Exact dimer ground states of a spin-(3/2, 3/2, ½, ½) chain with two dimers per cell

Each cell n ∈ ℤ has spins aₙ, bₙ, cₙ and dₙ of lengths 3/2, 3/2, ½ and ½ (ħ = 1), in that order. With Tₙ = aₙ + bₙ and Uₙ = cₙ + dₙ,

H = D + λV, D = Σₙ [0.5 Tₙ² + 0.5 Uₙ²], V = Σₙ [cₙ·Tₙ₊₁ − dₙ·Tₙ].

Singlets on these dimers have energy 0. Bracket the range −λ₋ ≤ λ ≤ λ₊ in which no state is lower.

Bounds are rounded outwards (lower ones down, upper ones up), but values after ≈ are rounded to the nearest. Percentages come from the printed bounds.

If C is a spin, or a sum of spins, outside a dimer of total spin T, and has length at most ℓ, then −r T²/2 ≤ C·T ≤ ℓ T²/2, with r = 1 for ℓ = ½ and ℓ + 1 otherwise, the triplet being the worst case. H ≥ 0 as long as each dimer's term in D pays for its terms in λV.

For λ > 0, the terms of V, grouped by dimer, obey cₙ₋₁·Tₙ − dₙ·Tₙ ≥ −(1 + 1/2) Tₙ²/2, so λ₊ ≥ 2/3. H is also the sum of the translates of

0.5 T₂² + 0.475 U₁² + 0.025 U₂² + λ[c₁·T₂ − d₂·T₂],

which on c₁…d₂ first turns negative at |λ| = 1.3690 for total spin 0, 1.0385 for 1, 1.0646 for 2 and 1.4471 for 3 (and no sooner for any other), so λ₊ ≥ 1.038.

Any state with ⟨λV⟩ < 0 wins once |λ| > ⟨D⟩/|⟨V⟩|. Trial states that gained little or nothing are left out. As a product state that repeats every cell, couple a₂ + b₂ (spin 3) with c₁ to total spin 5/2, pointing up, so that, for example, ⟨c₁·a₂⟩ = −1, ⟨aᶻ₂⟩ = 10/7 and ⟨cᶻ₁⟩ = −5/14; point d₁ up. Per cell this has ⟨D⟩ = 46/7 and ⟨V⟩ = −24/7, so λ₊ ≤ 23/12 ≈ 1.9167. The best state of a finite run, with singlets elsewhere, gives λ₊ ≤ 1.5616 on c₁…b₂ (total spin 1) and 1.2055 on c₁…d₂ (1). Matrix-product states of bond dimension χ give λ₊ ≤ 1.4578/1.3293 ≤ 1.0967 (χ = 4) and 1.4058/1.3098 ≤ 1.0733 (χ = 8). Sharing each term among its copies in a cluster, equally or optimally, gives these lower bounds on λ₊:

best cluster tried of each length | equal shares | optimized | short of 1.0733 by | time
c₁…d₂ | 0.985 | 1.038 | 3.3% | 0.04 s
b₁…d₂ | 0.985 | 1.038 | 3.3% | 0.08 s
c₁…b₃ | 0.893 | 1.059 | 1.3% | 0.6 s
c₁…c₃ | 0.893 | 1.059 | 1.3% | 3 s

So 1.059 ≤ λ₊ ≤ 1.0733. The lower bound comes from the row c₁…b₃, and the upper from the state with χ = 8, by separate certificates that are not printed.

For λ < 0, the terms of −V, grouped by dimer, obey dₙ·Tₙ − cₙ₋₁·Tₙ ≥ −(1 + 1/2) Tₙ²/2, so λ₋ ≥ 2/3. H is also the sum of the translates of

0.5 T₂² + 0.025 U₁² + 0.475 U₂² + λ[c₁·T₂ − d₂·T₂],

which on c₁…d₂ first turns negative at |λ| = 1.3690 for total spin 0, 1.0385 for 1, 1.0646 for 2 and 1.4471 for 3 (and no sooner for any other), so λ₋ ≥ 1.038.

As a product state that repeats every cell, couple a₁ + b₁ (spin 3) with d₁ to total spin 5/2, pointing up, so that, for example, ⟨a₁·d₁⟩ = −1, ⟨aᶻ₁⟩ = 10/7 and ⟨dᶻ₁⟩ = −5/14; point c₁ up. Per cell this has ⟨D⟩ = 46/7 and ⟨V⟩ = 24/7, so λ₋ ≤ 23/12 ≈ 1.9167. Finite runs give λ₋ ≤ 1.5616 on a₁…d₁ (total spin 1) and 1.2055 on c₁…d₂ (1). Matrix-product states give λ₋ ≤ 1.4578/1.3293 ≤ 1.0967 (χ = 4) and 1.4058/1.3098 ≤ 1.0733 (χ = 8). Clusters give these lower bounds on λ₋:

best cluster tried of each length | equal shares | optimized | short of 1.0733 by | time
c₁…d₂ | 0.985 | 1.038 | 3.3% | 0.04 s
b₁…d₂ | 0.985 | 1.038 | 3.3% | 0.08 s
a₁…d₂ | 0.893 | 1.059 | 1.3% | 0.7 s
d₁…d₃ | 0.893 | 1.059 | 1.3% | 3 s

So 1.059 ≤ λ₋ ≤ 1.0733. The lower bound comes from the row a₁…d₂, and the upper from the state with χ = 8, by separate certificates that are not printed.